Certified bond orders and charges of a seven-site cluster with 13 bonds in the Hubbard model

The seven sites have one orbital each, and the 13 bonds are 1–2–…–7, 1–6, 1–7, 2–5, 3–5, 3–7, 4–6 and 4–7. The Hamiltonian is H = −t Σ hᵢⱼ + U Σ nᵢ↑nᵢ↓, where hᵢⱼ = Σσ (c†ᵢσ cⱼσ + h.c.) hops along a bond. Here t = 1 and U = 3, so energies are in units of t.

Consider the lowest state of this finite lattice model with four electrons and total spin S = Sᶻ = 0, or the equal mixture if there are several. We bound its expectation values of 12 local operators X, such as h₃₅, n₃, n₁↑n₁↓ and S₃·S₅. A bond's order is ⟨hᵢⱼ⟩/2.

Bounds are rounded outwards (lower ones down, upper ones up, after a tiny safety margin that can shift even round values). Ratios and percentages come from the printed numbers.

The one-electron levels are −3.778, −1, −0.711, 0, 1.489 and 2 (twice), so four free electrons close a shell below a gap of 0.289. Site by site, the frontier orbitals are (0.41, −0.41, −0.41, 0, −0.41, 0.41, 0.41) at −1 and (0.60, 0.60, −0.09, −0.49, −0.09, −0.09, −0.09) at −0.711. A Lanczos vector of spin 0 over 441 determinants shows that the lowest singlet has ⟨H⟩ ≤ −8.3579, against −8.1073 for the best determinant found, a correlation energy of 0.2506. So that singlet's ⟨X⟩ lies between the least and greatest values over all moments that obey its ceiling on ⟨H⟩, make ⟨A†B⟩ a positive semidefinite matrix, and have ⟨A†Z⟩ = 0 for Z = Σnᵢ − 4 and the total Sᶻ and S⁺. They are also invariant under spin rotations and the four permutations of the sites that preserve H. A and B run over 1, cᵢσ, nᵢ, nᵢ↑nᵢ↓, cᵢ↑cᵢ↓ and the spins Sᵢ and the families below, together with adjoints, spin-rotated images and i ↔ j.

level | added | moments | ⟨H⟩ ≥ | room under the ceiling | room/correlation energy | seconds for all X
1 | nᵢ↓cᵢ↑ on the 7 sites | 78 | −8.9614 | 0.6035 | 241% | 1.2
2 | Sᶻᵢcⱼ↑ + S⁻ᵢcⱼ↓ on the 13 bonds; Sᶻᵢcₖ↑ + S⁻ᵢcₖ↓ on the 8 pairs i, k two bonds apart | 334 | −8.4363 | 0.0784 | 31% | 6.6
3 | c†c and cc on all 21 pairs (the D, Q and G conditions); nᵢcⱼ↑ on the 13 bonds; c†ⱼ↓cᵢ↑cᵢ↓ on the 13 bonds | 933 | −8.3650 | 0.0071 | 2.8% | 49
4 | stationarity conditions, ⟨[H, A†B]⟩ = 0, true of any eigenstate, for A and B of the form cᵢ↑ or nᵢ↓cᵢ↑ | 933 | −8.3648 | 0.0069 | 2.8% | 42

Each end of each interval on ⟨X⟩ has its own verified certificate.

X | free electrons | level 1 | level 2 | level 3 | level 4 | symmetry-averaged trial state
h₁₂ | −0.330 | [−0.71, 1.49] | [−0.42, 0.69] | [−0.274, −0.038] | [−0.233, −0.074] | −0.173
h₁₆ | 1.134 | [0.27, 1.22] | [0.65, 1.11] | [0.941, 1.049] | [0.955, 1.036] | 1.003
h₃₄ | 0.688 | [0.40, 0.96] | [0.60, 0.83] | [0.6756, 0.7424] | [0.7012, 0.7200] | 0.7099
h₃₅ | 1.316 | [0.45, 1.40] | [0.90, 1.24] | [1.068, 1.168] | [1.089, 1.148] | 1.124
h₃₇ | −0.017 | [−0.21, 0.88] | [−0.03, 0.41] | [0.066, 0.192] | [0.086, 0.172] | 0.122
h₃₅ − h₁₂ | 1.646 | [−0.71, 1.82] | [0.30, 1.57] | [1.129, 1.415] | [1.166, 1.379] | 1.297
n₃ | 0.658 | [0.35, 0.77] | [0.487, 0.664] | [0.5753, 0.6254] | [0.5859, 0.6152] | 0.6022
n₄ | 0.364 | [0.13, 1.03] | [0.30, 0.68] | [0.372, 0.465] | [0.404, 0.436] | 0.415
n₁↑n₁↓ | 0.063 | [−0.001, 0.120] | [0.005, 0.051] | [0.0164, 0.0300] | [0.0218, 0.0246] | 0.0232
n₃↑n₃↓ | 0.108 | [0.000, 0.087] | [0.021, 0.067] | [0.0419, 0.0554] | [0.0465, 0.0509] | 0.0493
S₃·S₅ | −0.162 | [−0.54, 0.54] | [−0.237, −0.081] | [−0.1975, −0.1575] | [−0.1853, −0.1685] | −0.1783
S₃·S₇ | −0.00003 | [−0.54, 0.54] | [−0.097, 0.031] | [−0.040, −0.006] | [−0.040, −0.006] | −0.021

Level 2 proves that ⟨h₃₅⟩ > ⟨h₁₂⟩ and that the interaction lowers ⟨n₁↑n₁↓⟩. Level 4 proves that the interaction lowers ⟨S₃·S₅⟩. Subtracting level 4's intervals of h₃₅ and h₁₂ would give [1.163, 1.381], 1.02 times as wide as bounding the difference itself. Stationarity narrows the intervals by 0% for S₃·S₇ up to 79% for n₁↑n₁↓.

A worse trial state raises the ceiling. At level 3 the interval for h₁₂ then grows like this:

ceiling raised by | room | interval | width/√room
0 | 0.0071 | [−0.274, −0.038] | 2.8
0.007 | 0.0141 | [−0.317, 0.017] | 2.8
0.02 | 0.0271 | [−0.371, 0.093] | 2.8
0.1 | 0.1071 | [−0.552, 0.394] | 2.9

From the first row to the third, the width goes as the room to the power 0.50, near the ½ expected if the least energy at fixed ⟨X⟩ is quadratic in ⟨X⟩.